A moment hierarchy for spins 2 on a truncated dodecahedron

All 60 sites have spin s = 2. H = Σ J Sᵢ·Sⱼ over 90 bonds:
J = 1 on 1–2, 1–3, 2–3, 4–5, 4–6, 5–6, 7–8, 7–9, 8–9, 10–11, 10–12, 11–12, 13–14, 13–15, 14–15, 16–17, 16–18, 17–18, 19–20, 19–21, 20–21, 22–23, 22–24, 23–24, 25–26, 25–27, 26–27, 28–29, 28–30, 29–30, 31–32, 31–33, 32–33, 34–35, 34–36, 35–36, 37–38, 37–39, 38–39, 40–41, 40–42, 41–42, 43–44, 43–45, 44–45, 46–47, 46–48, 47–48, 49–50, 49–51, 50–51, 52–53, 52–54, 53–54, 55–56, 55–57, 56–57, 58–59, 58–60, 59–60
J = −1 on 1–60, 2–50, 3–4, 5–26, 6–7, 8–47, 9–10, 11–23, 12–13, 14–44, 15–16, 17–38, 18–19, 20–32, 21–22, 24–25, 27–28, 29–59, 30–31, 33–34, 35–56, 36–37, 39–40, 41–53, 42–43, 45–46, 48–49, 51–52, 54–55, 57–58
It has 8.7×10⁴¹ states and 120 site symmetries. Enclose its ground-state energy E₀.

Bounds are rounded outwards (lower ones down, upper ones up). Gaps and percentages come from the printed bounds.

Luttinger–Tisza. The matrix J has det(x − J) = x¹¹(x + 2)¹⁰(x + 1)⁵(x − 1)(x − 2)⁵(x² − x − 5)⁴(x² − x − 3)⁴(x⁴ − 2x³ − 5x² + 6x + 4)³. Its lowest eigenvalue is −2 (10-fold), so J + μ ⪰ 0 for μ = 2. Then H + ½Σ μSᵢ² is a sum of squares, and E₀ ≥ −½Σ μ s(s+1) = −½(60×2×6) ≥ −360.00. With s² instead, unentangled states have ⟨H⟩ ≥ −240.00.

Or split H into solvable pieces and their symmetry images, and add up the minima. S(A) sums the spins on the sites A:
  0.5 S(1,2,3)² ≥ 0 [20 images]
  −S₁·S₆₀ ≥ −2×2 = −4 [30 images]
Subtract the squares' s(s+1) terms, 30×6 = 180. So E₀ ≥ −30×4 − 180 = −300. Luttinger–Tisza's optimum would make −S₁·S₆₀ ≈ −6.0, below its minimum.

Matrix-product states of spin 0 keeping 10, 30, 100 and 300 multiplets (490 s) certify E₀ ≤ −240.61, −253.47, −259.15 and −261.49. From below, minimize ⟨H⟩ over moments that obey ⟨O†O⟩ ≥ 0 for O in a growing span of operators, and two commutator conditions that any ground state meets. Quadratics are Sᵢ·Sⱼ, Sᵢ×Sⱼ and the symmetric traceless tensors SᵢᵃSⱼᵇ (also with i = j). Gaps are relative to the best trial energy, −261.49:
  the identity and the 60 spins, which is Luttinger–Tisza with the best μ (23 moments, <0.1 s): E₀ ≥ −360.00, gap 38%
  + quadratics on the 90 bonds (229 moments, 0.5 s): E₀ ≥ −275.33, gap 5.3%
  + quadratics on 210 pairs within distance 2 (742 moments, 4 s): E₀ ≥ −273.09, gap 4.4%
  + quadratics on 390 pairs within distance 3 (2092 moments, 18 s): E₀ ≥ −272.42, gap 4.2%
  + ⟨[H, Sᵢ·Sⱼ×Sₖ]⟩ = 0 on connected sites (2092 moments, 20 s): no gain at this precision
  + ⟨[O†, [H, O]]⟩ ≥ 0 on bonds (2092 moments, 23 s): no gain at this precision
  + Sᵢ(Sⱼ·Sₖ) and Sᵢ·Sⱼ×Sₖ on connected sites (4306 moments, 99 s): E₀ ≥ −269.09, gap 2.9%
So −4.485 ≤ E₀/60 ≤ −4.358. Entanglement gains at least −240 + 261.49 = 21.49, and the enclosure's width, 7.6, is 35% of that.

The quadratics gain 87.58 in reaching −272.42. That bound falls to −285.41 (15% of the gain lost) without Sᵢ·Sⱼ, falls to −340.65 (78% of the gain lost) without Sᵢ×Sⱼ and barely changes without the tensors.

Uncertified mean ⟨Sᵢ·Sⱼ⟩ in the last relaxation (trial state in brackets), for 870 of the 1770 pairs:
  distance 1: −2.61 (−2.53) on 60 pairs like 1–2, 3.75 (3.66) on 30 pairs like 1–60
  distance 2: −2.06 (−1.91) on 120 pairs like 1–4
  distance 3: 0.75 (0.52) on 60 pairs like 1–5, 1.18 (1.23) on 60 pairs like 1–6, −1.89 (−1.71) on 60 pairs like 1–29
  distance 4: 1.13 (1.13) on 120 pairs like 1–7
  distance 5: −1.26 (−0.84) on 120 pairs like 1–8
  distance 6: 0.12 (−0.26) on 120 pairs like 1–10
  distance 7: 0.59 (0.39) on 120 pairs like 1–11
The pieces' gap of 15% arises as the trial state's unrounded correlations give 0.5 S(1,2,3)² ≈ 1.4 against 0 and −S₁·S₆₀ ≈ −3.66 against −4.

With ⟨H⟩ at most the trial energy, quadratics and commutators certify that in any ground state ⟨Sᵢ·Sⱼ⟩, averaged over the 30 pairs like 1–60, is in [3.17, 3.94], out of [−6, 4]. Likewise S(S+1) ≤ 483.4, so the total spin is at most 21.